Three lower bounds compared for a quartic single well

(a) A particle on the line has H = −d²/dx² + V with V = x⁴/20 + x (ħ²/2m = 1). E₀ is its lowest energy. Bound E₀ by a solvable potential, by a factorization and by Temple's inequality.
(b) As in (a), with V = x⁴/20 + 2x.

Bounds are rounded outwards (lower ones down, upper ones up), and energy variances are rounded up. Gaps, percentages and ratios of misses come from the rounded numbers as printed.

(a) The harmonic potential V₀ = 9x²/25 + 126x/125 has levels eₙ = (3/5)(2n + 1) − 441/625. Since
  V − V₀ + 27/40 = x⁴/20 − 9x²/25 − x/125 + 27/40 = (1/20)(x² − 11/3)² + (1/150)(x − 3/5)² + 17/45000 ≥ 0
min–max gives E₀ ≥ −66/625 − 27/40 = −3903/5000.

For real W(x), integrating ‖ψ′ + Wψ‖² by parts gives H = A†A + U, with A = d/dx + W and U = V + W′ − W². As A†A ≥ 0, E₀ ≥ inf U, and a number lies under U if the difference can be written with no negative term. With W = kx² + bx + a, U = (1/20 − k²)x⁴ − 2bkx³ − (2ak + b²)x² + (−2ab + 2k + 1)x + b − a², and inf U is largest near a = 0.843, b = 0.314 and k = −0.173. For W = −7x²/40 + 3x/10 + 33/40,
  W′ = 3/10 − 7x/20 and W² = 49x⁴/1600 − 21x³/200 − 159x²/800 + 99x/200 + 1089/1600
  U = 31x⁴/1600 + 21x³/200 + 159x²/800 + 31x/200 − 609/1600
  U + 213/500 = (x + 2)²[(31/1600)(x + 22/31)² + 37/24800] + 3/8000 ≥ 0
so E₀ ≥ −213/500 = −0.426.

Let E₁ be the next level. With the same comparison to V₀ = 9x²/25 + 126x/125, min–max gives E₁ ≥ 684/625 − 27/40 = 2097/5000 > 2/5. If E₁ ≥ ρ, then (H − E₀)(H − ρ) ≥ 0, so a state of mean energy η < ρ and variance σ² gives Temple's bounds η − σ²/(ρ − η) ≤ E₀ ≤ η.

For ψ = φ = e^(−(x + 3/2)²/2), Hψ = (x⁴/20 − x² − 2x − 5/4)φ. Averaging over the normalized φ², x is Gaussian with mean −3/2 and variance 1/2, so ⟨x⟩ = −3/2, ⟨x²⟩ = 11/4, ⟨x³⟩ = −45/8, ⟨x⁴⟩ = 201/16, ⟨x⁵⟩ = −963/32, ⟨x⁶⟩ = 4899/64 and ⟨x⁸⟩ = 147345/256. Then
  (ψ, Hψ) = ⟨x⁴/20 − x² − 2x − 5/4⟩ = 201/320 − 11/4 + 3 − 5/4 = −119/320
  ‖Hψ‖² = ⟨x⁸/400 − x⁶/10 − x⁵/5 + 7x⁴/8 + 4x³ + 13x²/2 + 5x + 25/16⟩ = 29469/20480 − 4899/640 + 963/160 + 1407/128 − 45/2 + 143/8 − 15/2 + 25/16 = 953/4096
so η = −119/320 and σ² = 953/4096 − (119/320)² = 151/1600. Thus E₀ ≥ −119/320 − (151/1600)/(2/5 + 119/320) > −0.495.

So −0.426 ≤ E₀ ≤ −0.371, a gap of 6.3% of the zero-point energy (0.880). Numerically (uncertified) E₀ ≈ −0.4029. On the same scale the lower bounds −0.781, −0.426 and −0.495 miss it by 43%, 2.6% and 10%, and the upper by 3.6%. Here the factorization comes 0.0921/0.0231 ≈ 4.0 times closer than Temple's inequality.

(b) The harmonic potential V₀ = 4x²/9 + 16x/9 has levels eₙ = (2/3)(2n + 1) − 16/9. Since
  V − V₀ + 59/40 = x⁴/20 − 4x²/9 + 2x/9 + 59/40 = (1/20)(x² − 5)² + (1/18)(x + 2)² + 1/360 ≥ 0
min–max gives E₀ ≥ −10/9 − 59/40 = −931/360.

With W = bx² + a, U = (1/20 − b²)x⁴ − 2abx² + (2b + 2)x − a², and inf U is largest near a = 0.877 and b = −0.224. For W = 7/8 − 7x²/32,
  W′ = −7x/16 and W² = 49x⁴/1024 − 49x²/128 + 49/64
  U = 11x⁴/5120 + 49x²/128 + 25x/16 − 49/64
  U + 7/3 = 11x⁴/5120 + 49x²/128 + 25x/16 + 301/192 = (x + 2)²[(11/5120)(x − 2)² + 229/640] + (27/640)(x + 14/9)² ≥ 0
so E₀ ≥ −7/3 > −2.334.

The harmonic potential V₀ = 9x²/16 + 63x/32 has levels eₙ = (3/4)(2n + 1) − 441/256. Since
  V − V₀ + 67/40 = x⁴/20 − 9x²/16 + x/32 + 67/40 = (1/20)(x² − 23/4)² + (1/80)(x + 5/4)² + 3/1280 ≥ 0
min–max gives E₁ ≥ 135/256 − 67/40 = −1469/1280 > −6/5.

For ψ = φ = e^(−5(x + 2)²/8), (H + 2)ψ = (x⁴/20 − 25x²/16 − 17x/4 − 3)φ. Averaging over the normalized φ², x is Gaussian with mean −2 and variance 2/5, so ⟨x⟩ = −2, ⟨x²⟩ = 22/5, ⟨x³⟩ = −52/5, ⟨x⁴⟩ = 652/25, ⟨x⁵⟩ = −344/5, ⟨x⁶⟩ = 4744/25 and ⟨x⁸⟩ = 202576/125. Then
  (ψ, (H + 2)ψ) = ⟨x⁴/20 − 25x²/16 − 17x/4 − 3⟩ = 163/125 − 55/8 + 17/2 − 3 = −71/1000
  ‖(H + 2)ψ‖² = ⟨x⁸/400 − 5x⁶/32 − 17x⁵/40 + 2741x⁴/1280 + 425x³/32 + 439x²/16 + 51x/2 + 9⟩ = 12661/3125 − 593/20 + 731/25 + 446783/8000 − 1105/8 + 4829/40 − 51 + 9 = 17879/200000
so η = −2 − 71/1000 = −2071/1000 and σ² = 17879/200000 − (71/1000)² < 0.0844. Thus E₀ ≥ −2071/1000 − 0.0844/(−6/5 + 2071/1000) > −2.168.

So −2.168 ≤ E₀ ≤ −2.071, a gap of 8.5% of the zero-point energy (1.14). Numerically (uncertified) E₀ ≈ −2.0899. On the same scale the lower bounds −2.587, −2.334 and −2.168 miss it by 44%, 21% and 6.9%, and the upper by 1.7%. Here Temple's inequality comes 0.2441/0.0781 ≈ 3.1 times closer than the factorization.